When does the well e^(−r) + 2e^(−3r/2) first bind in the s wave? Pointwise and averaged bounds

Take H = −∇² − g v(r) (ħ = 1, mass ½) in the continuum in three dimensions, with v(r) = e^(−r) + 2e^(−3r/2). Bound states with ℓ = 0 appear at g = g₁, g₂, …. Write the radial function at zero energy as f/r, and bound g₁ by iterating from f₀ = 1 − e^(−r). Compare the start 1 − e^(−3r), and the case of v multiplied by e^(−r).

Bounds are rounded outwards (lower ones down, upper ones up), and Temple's parameter ρ is rounded down. Errors and gaps come from the printed numbers.

Let h = Gf be the bounded solution of −h″ = v f with h(0) = 0. G has a positive kernel and eigenvalues 1/gⱼ, so g₁ lies between the extremes of f/Gf for any positive f (Collatz–Wielandt). Put fₙ₊₁ = Gfₙ.

v f₀ = e^(−r) + 2e^(−3r/2) − e^(−2r) − 2e^(−5r/2)
f₁ = 1187/900 − e^(−r) − 8e^(−3r/2)/9 + e^(−2r)/4 + 8e^(−5r/2)/25
f₀/f₁ has an interior minimum just above 0.753 at r ≈ 2.5, and has its maximum, from the slopes, 1/(31/30) = 30/31 ≈ 0.96774 at r = 0.
v f₁ = 1187e^(−r)/900 + 1187e^(−3r/2)/450 − e^(−2r) − 26e^(−5r/2)/9 − 55e^(−3r)/36 + 41e^(−7r/2)/50 + 16e^(−4r)/25
f₂ = 227053/132300 − 1187e^(−r)/900 − 2374e^(−3r/2)/2025 + e^(−2r)/4 + 104e^(−5r/2)/225 + 55e^(−3r)/324 − 82e^(−7r/2)/1225 − e^(−4r)/25
f₁/f₂ has its minimum (1187/900)/(227053/132300) = 174489/227053 ≈ 0.76849 at r = ∞, and has its maximum, from the slopes, (31/30)/(247/189) = 1953/2470 ≈ 0.79069 at r = 0. Then f₃ is found in the same way, but not written out.

G is symmetric, so aᵢ₊ⱼ = ∫₀^∞ v fᵢ fⱼ dr depends only on i + j, and each aₖ/aₖ₊₁ is a Rayleigh quotient above g₁.
a₀ = 1 + 4/3 − 1 − 8/5 + 1/3 + 4/7 = 67/105 ≈ 0.6380952
a₁ = 311009/378000 ≈ 0.8227751, a₀/a₁ = 241200/311009 ≈ 0.7755403
a₂ ≈ 1.06237202, a₁/a₂ ≈ 0.7744699
a₃ ≈ 1.37205556, a₂/a₃ ≈ 0.7742923
a₄ ≈ 1.77208662, a₃/a₄ ≈ 0.7742599

Temple's inequality needs a number ρ ≤ g₂. Here Tr G = ∫ r v dr = 17/9 ≈ 1.8889, so g₁ ≤ a₁/a₂ ≤ 0.7745 gives g₂ ≥ 1/(17/9 − 1/0.7745) ≥ 1.67. With ρ = 1.67, g₁ ≥ (ρaₖ₊₁ − aₖ)/(ρaₖ₊₂ − aₖ₊₁) if the numerator is positive, and k = 0 gives about 0.735939/0.951386. The row for fₙ gives the extremes of fₙ₋₁/fₙ, and then Temple's lower and Rayleigh's upper bound from the unrounded moments up to a₂ₙ, each pair with its relative gap.

iterate | least ratio | greatest | gap/g₁ | Temple | Rayleigh | gap/g₁
f₁ | 0.753 | 0.968 | 28% | 0.77354 | 0.77447 | 0.12%
f₂ | 0.7684 | 0.791 | 2.9% | 0.774231 | 0.7742599 | 0.0037%
f₃ | 0.7729 | 0.7768 | 0.50% | 0.77425149 | 0.77425253 | 0.00013%

A validated node count gives 0.774252240 < g₁ < 0.774252241, and g₂ ≈ 3.961. Measured from the middle of that interval, the last step divided the least ratio's error by 4.3 and Rayleigh's by 26. Knowing g₂ ≥ 3.96 would raise Temple's bound at f₂ to 0.77425199, and cut its error from 0.0027% to 0.000032%.

Starting instead from f₀ = 1 − e^(−3r):
v f₀ = e^(−r) + 2e^(−3r/2) − e^(−4r) − 2e^(−9r/2)
f₁ = 2239/1296 − e^(−r) − 8e^(−3r/2)/9 + e^(−4r)/16 + 8e^(−9r/2)/81
f₀/f₁ has its minimum 1/(2239/1296) = 1296/2239 ≈ 0.57883 at r = ∞, and has its maximum, from the slopes, 3/(59/36) = 108/59 ≈ 1.8305 at r = 0.
v f₁ = 2239e^(−r)/1296 + 2239e^(−3r/2)/648 − e^(−2r) − 26e^(−5r/2)/9 − 16e^(−3r)/9 + e^(−5r)/16 + 145e^(−11r/2)/648 + 16e^(−6r)/81
f₂ = 1393067/588060 − 2239e^(−r)/1296 − 2239e^(−3r/2)/1458 + e^(−2r)/4 + 104e^(−5r/2)/225 + 16e^(−3r)/81 − e^(−5r)/400 − 145e^(−11r/2)/19602 − 4e^(−6r)/729
f₁/f₂ has its minimum (2239/1296)/(1393067/588060) = 4063785/5572268 ≈ 0.72929 at r = ∞, and has its maximum, from the slopes, (59/36)/(33307/17820) = 29205/33307 ≈ 0.87684 at r = 0.
a₀ = 1 + 4/3 − 1/2 − 8/9 + 1/7 + 4/15 = 853/630 ≈ 1.353968
a₁ ≈ 1.6348043, a₀/a₁ ≈ 0.8282143
a₂ = 45647779/21891870 ≈ 2.085148, a₁/a₂ ≈ 0.7840233
So a₁/a₂ gives g₁ ≤ 0.7841, an error of 1.3% instead of 0.028%, and f₁/f₂ lies between 0.729 and 0.877, a gap of 19% instead of 2.9%.

For v multiplied by e^(−r), from f₀ = 1 − e^(−r):
v f₀ = e^(−2r) + 2e^(−5r/2) − e^(−3r) − 2e^(−7r/2)
f₁ = 13037/44100 − e^(−2r)/4 − 8e^(−5r/2)/25 + e^(−3r)/9 + 8e^(−7r/2)/49
f₀/f₁ has an interior minimum just above 2.36 at r ≈ 0.34, and has its maximum 1/(13037/44100) = 44100/13037 ≈ 3.3827 at r = ∞. Then f₂ is found in the same way, but not written out.
a₀ = 1/2 + 4/5 − 2/3 − 8/7 + 1/4 + 4/9 = 233/1260 ≈ 0.1849206
a₁ ≈ 0.072138165, a₀/a₁ ≈ 2.563423
a₂ ≈ 0.028310135, a₁/a₂ ≈ 2.548139
a₃ ≈ 0.011120442, a₂/a₃ ≈ 2.545774
a₄ ≈ 0.0043689096, a₃/a₄ ≈ 2.545359
Tr G = 57/100 = 0.57 and g₁ ≤ a₁/a₂ ≤ 2.549 allow ρ = 5.62. Temple's quotient at f₂ is about 0.0341867/0.0134328, so the moments give 2.54501 ≤ g₁ ≤ 2.545359, while f₁/f₂ lies between 2.496 and 2.616. These gaps are 0.014% and 4.7% of the node count's g₁ ≈ 2.5453.